Kerr modes with hopping on an infinite diamond chain

The a are boson annihilation operators, with no limit on the numbers n = a†a. H is the sum of h over all shifts of the site numbers by multiples of 3. Enclose the ground-state energy per cell, e₀, for
  (a) h = −2a₁†a₁ − 2a₂†a₂ − 2a₃†a₃ + a₁†²a₁² + a₂†²a₂² + a₃†²a₃² − (6a₁ + 6a₃ + 4a₂†a₁ + 4a₃†a₁ + 2a₃†a₂ + 4a₄†a₂ + 4a₄†a₃ + h.c.)
  (b) h = −4a₁†a₁ + a₂†a₂ + a₃†a₃ + a₁†²a₁² + a₂†²a₂² + a₃†²a₃² − (3a₁ + 2a₂†a₁ + a₃†a₁ + 2a₃†a₂ + 3a₄†a₂ + a₄†a₃ + h.c.)
  (c) h = −2a₁†a₁ − 8a₂†a₂ − 8a₃†a₃ + a₁†²a₁² + 2a₂†²a₂² + 2a₃†²a₃² − (2a₁ + 2a₂ + 2a₃ + a₂†a₁ + a₃†a₁ + a₃†a₂ + 2a₄†a₂ + 2a₄†a₃ + h.c.)
  (d) h = 2a₂†a₂ + 2a₃†a₃ + a₁†²a₁² + a₂†²a₂² + a₃†²a₃² − (12a₁ + 2a₂ + 2a₃ + 4a₂†a₁ + 4a₃†a₁ + 6a₃†a₂ + 6a₄†a₂ + 6a₄†a₃ + h.c.)

Bounds are rounded outwards (lower ones down, upper ones up). Percentages come from the rounded numbers as printed.

(a) With |A|² = A†A, put each term that changes the n's into a square:
  (1/5)|4a₁ − 5a₂|² = (16/5)a₁†a₁ + 5a₂†a₂ − (4a₂†a₁ + h.c.)
  4|a₁ − a₃|² = 4a₁†a₁ + 4a₃†a₃ − (4a₃†a₁ + h.c.)
  2|a₂ − a₃|² = 2a₂†a₂ + 2a₃†a₃ − (2a₃†a₂ + h.c.)
  (1/5)|5a₂ − 4a₄|² = 5a₂†a₂ + (16/5)a₄†a₄ − (4a₄†a₂ + h.c.)
  4|a₃ − a₄|² = 4a₃†a₃ + 4a₄†a₄ − (4a₄†a₃ + h.c.)
  2|−3 + a₁|² = 18 + 2a₁†a₁ − (6a₁ + h.c.)
  2|−3 + a₃|² = 18 + 2a₃†a₃ − (6a₃ + h.c.)
Since a†²a² = n(n − 1), what is left, up to shifts, is −36 and a function of each whole number n:
  n₁(n₁ − 1) − (92/5)n₁ ≥ −94, at n₁ = 10
  n₂(n₂ − 1) − 14n₂ ≥ −56, at n₂ = 7
  n₃(n₃ − 1) − 14n₃ ≥ −56, at n₃ = 7
The squares are nonnegative, so adding all this gives e₀ ≥ −242.

For an upper bound, take coherent states with α = (3, 2.5, 2.5) in every cell, which replace each a and a† by its α. Then ⟨h⟩ = −2·9 − 2·6.25 − 2·6.25 + 81 + 39.0625 + 39.0625 − 12·3 − 12·2.5 − 8·7.5 − 8·7.5 − 4·6.25 − 8·7.5 − 8·7.5 = −214.875.

Hence −242 ≤ e₀ ≤ −214.875, a gap of 13% of the trial energy's depth below the vacuum (at 0).

(b) Take
  (1/6)|3a₁ − 4a₂|² = (3/2)a₁†a₁ + (8/3)a₂†a₂ − (2a₂†a₁ + h.c.)
  (1/6)|2a₁ − 3a₃|² = (2/3)a₁†a₁ + (3/2)a₃†a₃ − (a₃†a₁ + h.c.)
  2|a₂ − a₃|² = 2a₂†a₂ + 2a₃†a₃ − (2a₃†a₂ + h.c.)
  (3/20)|5a₂ − 4a₄|² = (15/4)a₂†a₂ + (12/5)a₄†a₄ − (3a₄†a₂ + h.c.)
  (1/6)|3a₃ − 2a₄|² = (3/2)a₃†a₃ + (2/3)a₄†a₄ − (a₄†a₃ + h.c.)
  (3/10)|−5 + 2a₁|² = 15/2 + (6/5)a₁†a₁ − (3a₁ + h.c.)
What is left, up to shifts, is −15/2 and
  n₁(n₁ − 1) − (313/30)n₁ ≥ −163/5, at n₁ = 6
  n₂(n₂ − 1) − (89/12)n₂ ≥ −53/3, at n₂ = 4
  n₃(n₃ − 1) − 4n₃ ≥ −6, at n₃ = 2
So e₀ ≥ −1913/30 ≥ −63.7667.

For an upper bound, take coherent states with α = (2.4, 1.8, 1.6) in every cell. Then ⟨h⟩ = −4·5.76 + 3.24 + 2.56 + 33.1776 + 10.4976 + 6.5536 − 6·2.4 − 4·4.32 − 2·3.84 − 4·2.88 − 6·4.32 − 2·3.84 = −51.4912.

Hence −63.7667 ≤ e₀ ≤ −51.4912, a gap of 24% of the trial energy's depth below the vacuum (at 0).

(c) Take
  |a₁ − a₂|² = a₁†a₁ + a₂†a₂ − (a₂†a₁ + h.c.)
  |a₁ − a₃|² = a₁†a₁ + a₃†a₃ − (a₃†a₁ + h.c.)
  |a₂ − a₃|² = a₂†a₂ + a₃†a₃ − (a₃†a₂ + h.c.)
  2|a₂ − a₄|² = 2a₂†a₂ + 2a₄†a₄ − (2a₄†a₂ + h.c.)
  2|a₃ − a₄|² = 2a₃†a₃ + 2a₄†a₄ − (2a₄†a₃ + h.c.)
  |−2 + a₁|² = 4 + a₁†a₁ − (2a₁ + h.c.)
  |−2 + a₂|² = 4 + a₂†a₂ − (2a₂ + h.c.)
  |−2 + a₃|² = 4 + a₃†a₃ − (2a₃ + h.c.)
What is left, up to shifts, is −12 and
  n₁(n₁ − 1) − 9n₁ ≥ −25, at n₁ = 5
  2n₂(n₂ − 1) − 13n₂ ≥ −28, at n₂ = 4
  2n₃(n₃ − 1) − 13n₃ ≥ −28, at n₃ = 4
So e₀ ≥ −93.

For an upper bound, take coherent states with α = (2, 1.8, 1.8) in every cell. Then ⟨h⟩ = −2·4 − 8·3.24 − 8·3.24 + 16 + 2·10.4976 + 2·10.4976 − 4·2 − 4·1.8 − 4·1.8 − 2·3.6 − 2·3.6 − 2·3.24 − 4·3.6 − 4·3.6 = −73.9296.

Hence −93 ≤ e₀ ≤ −73.9296, a gap of 26% of the trial energy's depth below the vacuum (at 0).

(d) Take
  4|a₁ − a₂|² = 4a₁†a₁ + 4a₂†a₂ − (4a₂†a₁ + h.c.)
  4|a₁ − a₃|² = 4a₁†a₁ + 4a₃†a₃ − (4a₃†a₁ + h.c.)
  6|a₂ − a₃|² = 6a₂†a₂ + 6a₃†a₃ − (6a₃†a₂ + h.c.)
  (3/10)|5a₂ − 4a₄|² = (15/2)a₂†a₂ + (24/5)a₄†a₄ − (6a₄†a₂ + h.c.)
  (3/10)|5a₃ − 4a₄|² = (15/2)a₃†a₃ + (24/5)a₄†a₄ − (6a₄†a₃ + h.c.)
  4|−3 + a₁|² = 36 + 4a₁†a₁ − (12a₁ + h.c.)
  (2/3)|−3 + a₂|² = 6 + (2/3)a₂†a₂ − (2a₂ + h.c.)
  (2/3)|−3 + a₃|² = 6 + (2/3)a₃†a₃ − (2a₃ + h.c.)
What is left, up to shifts, is −48 and
  n₁(n₁ − 1) − (108/5)n₁ ≥ −638/5, at n₁ = 11
  n₂(n₂ − 1) − (97/6)n₂ ≥ −147/2, at n₂ = 9
  n₃(n₃ − 1) − (97/6)n₃ ≥ −147/2, at n₃ = 9
So e₀ ≥ −1613/5 = −322.6.

For an upper bound, take coherent states with α = (3.2, 2.8, 2.8) in every cell. Then ⟨h⟩ = 2·7.84 + 2·7.84 + 104.8576 + 61.4656 + 61.4656 − 24·3.2 − 4·2.8 − 4·2.8 − 8·8.96 − 8·8.96 − 12·7.84 − 12·8.96 − 12·8.96 = −292.5312.

Hence −322.6 ≤ e₀ ≤ −292.5312, a gap of 10% of the trial energy's depth below the vacuum (at 0).